10 repelling beads joined by 14 springs

Classical beads a to j move in three dimensions. Each of the springs ab, af, ah, bc, bi, cd, de, dj, ef, eg, gh, gj, hi, ij has the energy r²/2, and each of the 45 pairs of beads adds 1/r³, r being their distance. Springs can cross. Enclose the lowest energy E₀.

Bounds are rounded outwards (lower ones down, upper ones up), the best c down, and energies in other dimensions up. Gaps come from the printed bounds.

For any w > 0, 1/r³ ≥ m(w) − wr²/2 with m = (5/2)(w/3)^(3/5), and equality at w = 3/r⁵. Giving each pair a weight w leaves Σ m(w) plus a quadratic form in the positions, with the matrix Ω = L − L(w), where L is the springs' graph Laplacian and L(w) that of the weights. So Ω ⪰ 0 proves E₀ ≥ Σ m(w).

Equal weights. The degrees are 3, 3, 2, 3, 3, 2, 3, 3, 3, 3, and det(λ − L) = λ(λ² − 5λ + 5)²(λ² − 9λ + 19)(λ³ − 9λ² + 23λ − 16). Its lowest nonzero root, 1.1392, must cover the eigenvalue 10w of L(w), so w = 0.1139 (rounded down) and E₀ ≥ 15.80.

Paths. There are 14, 20, 11 pairs at graph distances D = 1, 2, 3. Try w = c/D⁵. By Cauchy–Schwarz a pair's r² is at most D times the sum of r² along a shortest path, so it loads each spring there by c/D⁴, shared equally among such paths. The loads, divided by c, are
ab de: 1 + 3/16 + (19/6)/81 = 1.2266
af bc cd ef: 1 + 3/16 + (5/2)/81 = 1.2184
ah bi dj eg gh ij: 1 + 3/16 + 2/81 = 1.2122
gj hi: 1 + 2/16 + (7/3)/81 = 1.1538
Loads up to 1 keep Ω ⪰ 0, so c ≈ 0.8153. The unrounded c gives m ≈ 1.1441, 0.1430, 0.0424 and E₀ ≥ 19.34. Testing Ω directly allows c = 0.8782, for 20.22.

Free weights. E is convex in the Gram matrix of the beads, so its minimum in 9 dimensions is easy to find, and its unrounded distances give the best w, here rounded down.
pairs | D | r | w | m
ab de | 1 | 1.371 | 0.619 | 0.9698
af bc cd ef | 1 | 1.349 | 0.671 | 1.0179
ah bi dj eg | 1 | 1.353 | 0.66 | 1.0078
gh ij | 1 | 1.355 | 0.656 | 1.0042
gj hi | 1 | 1.326 | 0.733 | 1.0733
ac bf ce df | 2 | 2.319 | 0.0447 | 0.2004
ae bd | 2 | 2.093 | 0.0747 | 0.2727
ag bj di eh | 2 | 2.160 | 0.0637 | 0.2478
ai bh dg ej | 2 | 1.910 | 0.117 | 0.3569
ci cj fg fh | 2 | 2.110 | 0.0717 | 0.2661
gi hj | 2 | 1.896 | 0.122 | 0.3660
ad be | 3 | 2.502 | 0.0306 | 0.1596
aj bg dh ei | 3 | 2.547 | 0.028 | 0.1513
cf | 3 | 2.594 | 0.0255 | 0.1431
cg ch fi fj | 3 | 2.809 | 0.0171 | 0.1126
Ω has the diagonal 0.691, 0.691, 0.366, 0.691, 0.691, 0.366, 0.532, 0.532, 0.532, 0.532, and exact elimination finds only the positive pivots 0.691, 0.481, 0.170, 0.234, 0.339, 0.004, 0.260, 0.007, 0.003. So E₀ ≥ 21.277. Weights of 14 digits (<0.01 s) give 21.294557, and with the best of 150 descents in 3D,
21.294557 ≤ E₀ ≤ 21.294558.

Relative to the upper bound, the gap is 26% with equal weights, 9.2% with paths, 5.0% with the best c and under 0.0001% with free weights. The relaxed optimum spans 3 dimensions (numerically), with Σx² = 7.00, 6.22, 5.87 along its principal axes. The best energies found in 1D (57.7864) and in 2D (25.4786) obey the same bound.